A sum of squares for two coupled anharmonic coordinates

(a) A particle in two dimensions has H = −∇² + V with V = x²y²/4 + y⁴ + x²/4 (ħ²/2m = 1). E₀ is its lowest energy. Enclose E₀ between a sum of squares and a Gaussian.
(b) As in (a), with V = x²y²/4 + y⁴ + x².
(c) As in (a), with V = x²y²/4 + y⁴ + 2x².

Bounds are rounded outwards (lower ones down, upper ones up). Gaps and percentages come from the rounded numbers as printed.

(a) For any real vector field W, H = ΣAᵢ†Aᵢ + U with Aᵢ = ∂ᵢ + Wᵢ and U = V + div W − |W|². So E₀ ≥ min U.

W = (x/2, y/2) has div W = 1 and |W|² = x²/4 + y²/4, so
  U = x²y²/4 + y⁴ − y²/4 + 1
    = (y² − 1/8)² + x²y²/4 + 63/64
and E₀ ≥ 63/64 > 0.984.

W = (x/2, y) has div W = 3/2 and |W|² = x²/4 + y², so
  U = x²y²/4 + y⁴ − y² + 3/2
    = (y² − 1/2)² + x²y²/4 + 5/4
and E₀ ≥ 5/4 = 1.25.

Upper bound. Let ψ² be Gaussian with variances (α, β) and mean 0, so that its kinetic energy is 1/(4α) + 1/(4β). Here ⟨V⟩ = αβ/4 + 3β² + α/4. With α = 1 and β = 1/3, E₀ ≤ (1/4 + 3/4) + (1/12 + 1/3 + 1/4) = 5/3 < 1.667.

So 1.250 ≤ E₀ ≤ 1.667, a gap of 25% of the zero-point energy. Numerically (uncertified) E₀ ≈ 1.6403. On the same scale the lower bounds 0.984 and 1.250 miss it by 40% and 24%, and the upper by 1.6%.

(b) W = (x, y) has div W = 2 and |W|² = x² + y², so
  U = x²y²/4 + y⁴ − y² + 2
    = (y² − 1/2)² + x²y²/4 + 7/4
and E₀ ≥ 7/4 = 1.75.

Upper bound. Here ⟨V⟩ = αβ/4 + 3β² + α. With α = 1/2 and β = 1/3, E₀ ≤ (1/2 + 3/4) + (1/24 + 1/3 + 1/2) = 17/8 = 2.125.

So 1.750 ≤ E₀ ≤ 2.125, a gap of 18% of the zero-point energy. Numerically (uncertified) E₀ ≈ 2.1036. On the same scale the lower bound misses it by 17%, and the upper by 1.0%.

(c) W = (4x/3, 4y/3) has div W = 8/3 and |W|² = 16x²/9 + 16y²/9, so
  U = x²y²/4 + y⁴ + 2x²/9 − 16y²/9 + 8/3
    = (y² − 8/9)² + x²y²/4 + 2x²/9 + 152/81
and E₀ ≥ 152/81 > 1.87.

W = (7x/5, y) has div W = 12/5 and |W|² = 49x²/25 + y², so
  U = x²y²/4 + y⁴ + x²/25 − y² + 12/5
    = (y² − 1/2)² + x²y²/4 + x²/25 + 43/20
and E₀ ≥ 43/20 = 2.15.

Upper bound. Here ⟨V⟩ = αβ/4 + 3β² + 2α. With α = 1/3 and β = 1/3, E₀ ≤ (3/4 + 3/4) + (1/36 + 1/3 + 2/3) = 91/36 < 2.53.

So 2.15 ≤ E₀ ≤ 2.53, a gap of 15% of the zero-point energy. Numerically (uncertified) E₀ ≈ 2.506. On the same scale the lower bounds 1.87 and 2.15 miss it by 25% and 14%, and the upper by 0.96%.